Exactly solvable pieces for the mixed-spin (5/2, 1) Heisenberg model on a bond-depleted body-centred cubic lattice, J = (−1/4, 1/2, 1)

Spins 5/2 (A sites) and 1 (B sites) sit on an infinite body-centred cubic lattice with 2/5 of its bonds removed. Its 3D cell has five sites (A1 to A4, B), and A2(1,0,0) is A2 shifted by (1,0,0) cells. Each cell's twelve bonds form three symmetry classes:
class 1, J₁ = −1/4: A1–A2, A1–A3, A2–A4, A3–A4 (making squares)
class 2, J₂ = 1/2: A1–A2(1,0,0), A1–A3(1,0,0), A2–A4(−1,0,0), A3–A4(−1,0,0) (making squares)
class 3, J₃ = 1: A1–B(1,0,−1), A2–B, A3–B(−1,1,−1), A4–B(1,1,0) (making four-arm stars)
H = Σ J Sᵢ·Sⱼ counts each bond once, with ħ = 1. Bound the ground-state energy per site, e.

Decimal bounds are rounded outwards (lower ones down, upper ones up). Gaps and percentages come from the printed numbers.

Let cₖ be the mean of ⟨S·S⟩ over class k. The classes have 4/5, 4/5 and 4/5 bonds per site, so e = −(1/5)c₁ + (2/5)c₂ + (4/5)c₃. An operator inequality on a small piece, averaged over its symmetry copies, constrains c₁, c₂ and c₃ in any state. Minimizing e under such constraints gives a lower bound. A piece's sites are numbered as listed, and a sum of spins shares its letter with its quantum number.

Single bonds allow −35/4 ≤ c₁, c₂ ≤ 25/4 for spins 5/2 and 5/2 and −7/2 ≤ c₃ ≤ 5/2 for spins 1 and 5/2, so e ≥ −151/20, with the optimum c = (25/4, −35/4, −7/2).

Stars.
(a) On the three-arm star {A1, B(1,0,−1), A2(1,0,0), A3(1,0,0)}, K = S₂+S₃+S₄ and T = S₁+K give S₁·K = (1/2)T(T+1) − (1/2)K(K+1) − 35/8, with minimum −35/2 at (K, T) = (6, 7/2) (next −15 at (5, 5/2), then −13 at (6, 9/2)). Its bonds 1–3, 1–4 (class 2) and 1–2 (class 3) give 2c₂ + c₃ ≥ −35/2, which the last optimum's −21 violates.
(b) On the four-arm star {B, A2, A1(−1,0,1), A4(−1,−1,0), A3(1,−1,1)}, K = S₂+S₃+S₄+S₅ and T = S₁+K give S₁·K = (1/2)T(T+1) − (1/2)K(K+1) − 1, with minimum −11 at (K, T) = (10, 9) (next −10 at (9, 8), then −9 at (8, 7)). Its four bonds of class 3 give 4c₃ ≥ −11, which the last optimum's −14 violates.
By c₁ ≤ 25/4, (a) and (b), e = (1/5)(−c₁) + (1/5)(2c₂ + c₃) + (3/20)(4c₃) ≥ −5/4 − 7/2 − 33/20 = −32/5, now at c = (25/4, −59/8, −11/4).

Complete multipartite pieces.
(c) On the square {A1, A4, A2(1,0,0), A3(1,0,0)} (opposite corners first), K = S₁+S₂, L = S₃+S₄ and T = K+L give K·L = (1/2)T(T+1) − (1/2)L(L+1) − (1/2)K(K+1), with minimum −30 at (K, L, T) = (5, 5, 0) (next −29 at (5, 5, 1)). Its four bonds of class 2 give 4c₂ ≥ −30, which the last optimum's −59/2 satisfies.
They gain nothing, as c = (25/4, −59/8, −11/4) still satisfies all 5 inequalities kept for these pieces. The others aren't listed here.

Trial states give upper bounds.
Point the spins in a plane, with A1 at 0°, A2 at 15°, A3 at 15°, A4 at 0°, B at 165°, and turn them by 150°, 255° and 105° per cell along the three axes. Then c₁ = (25/4)cos 15°, c₂ = (25/4)cos 165° and c₃ = (5/2)cos 150°, so e ≤ −5.3542.
Put the whole cell up, reversing with each step along the first axis. Then 0 of 4, 4 of 4 and 3 of 4 bonds are antiparallel, so c = (25/4, −25/4, −5/4) and e ≤ −19/4 = −4.75.
On each antiparallel bond, with i up and j down, now apply exp(−2iθ SˣᵢSʸⱼ), and write s = sin θ, u = cos θ. These gates commute, and a partner of spin S shortens a site's mean spin by u^(2S). Summing 2S over a site's partners gives m = 12 (A1, A3, A4), 10 (A2) and 15 (B). With g = uᵐ⁻¹, a gated bond's ⟨S·S⟩ is multiplied by gᵢgⱼ + s(gᵢ + gⱼ), and any other's by u^(2S) for each partner that its ends don't share:
  c₁ = (25/8)u²² + (25/8)u²⁴
  c₂ = −(25/8)u²⁰ − (25/8)u²² − (25/8)su⁹ − (75/8)su¹¹
  c₃ = −(5/4)u²⁵ − (15/8)su¹¹ − (15/8)su¹⁴
At s = 0.07, c ≈ (5.9068, −6.7886, −1.4301) and e ≤ −5.0408.

Each row keeps the pieces above it, except in the last column. Gaps run from the exact fractions above to the −5.3542 of the coplanar state, relative to its magnitude.
pieces added | inequalities kept for these pieces (the strongest for each left side) | e ≥ | gap | e ≥ from these and single bonds
single bonds | 6 | −7.5500 | 41% | −7.5500
stars | 14 | −6.4000 | 20% | −6.4000
complete multipartite pieces | 5 | −6.4000 | 20% | −7.0500
The last column also rests on:
  for complete multipartite pieces, e = (1/5)(−c₁) + (4/5)c₃ + (1/10)(4c₂) ≥ −5/4 − 14/5 − 3 = −141/20
Of the inequalities kept in all rows together, 16 aren't printed above, as no bound in the table needs them.

So −6.4000 ≤ e ≤ −5.3542. The coplanar state, with c ≈ (6.0370, −6.0370, −2.1651), leaves slack 0.2130 in c₁ ≤ 25/4, 3.2609 in (a) and 2.3396 in (b). Multiplied by 1/5, 1/5 and 3/20, that is 4%, 62% and 34% of the gap of 1.0458. With e ≤ −5.3542, the inequalities above force c₁ ≥ 1.021; −7.500 ≤ c₂ ≤ −4.760; −2.750 ≤ c₃ ≤ −1.380.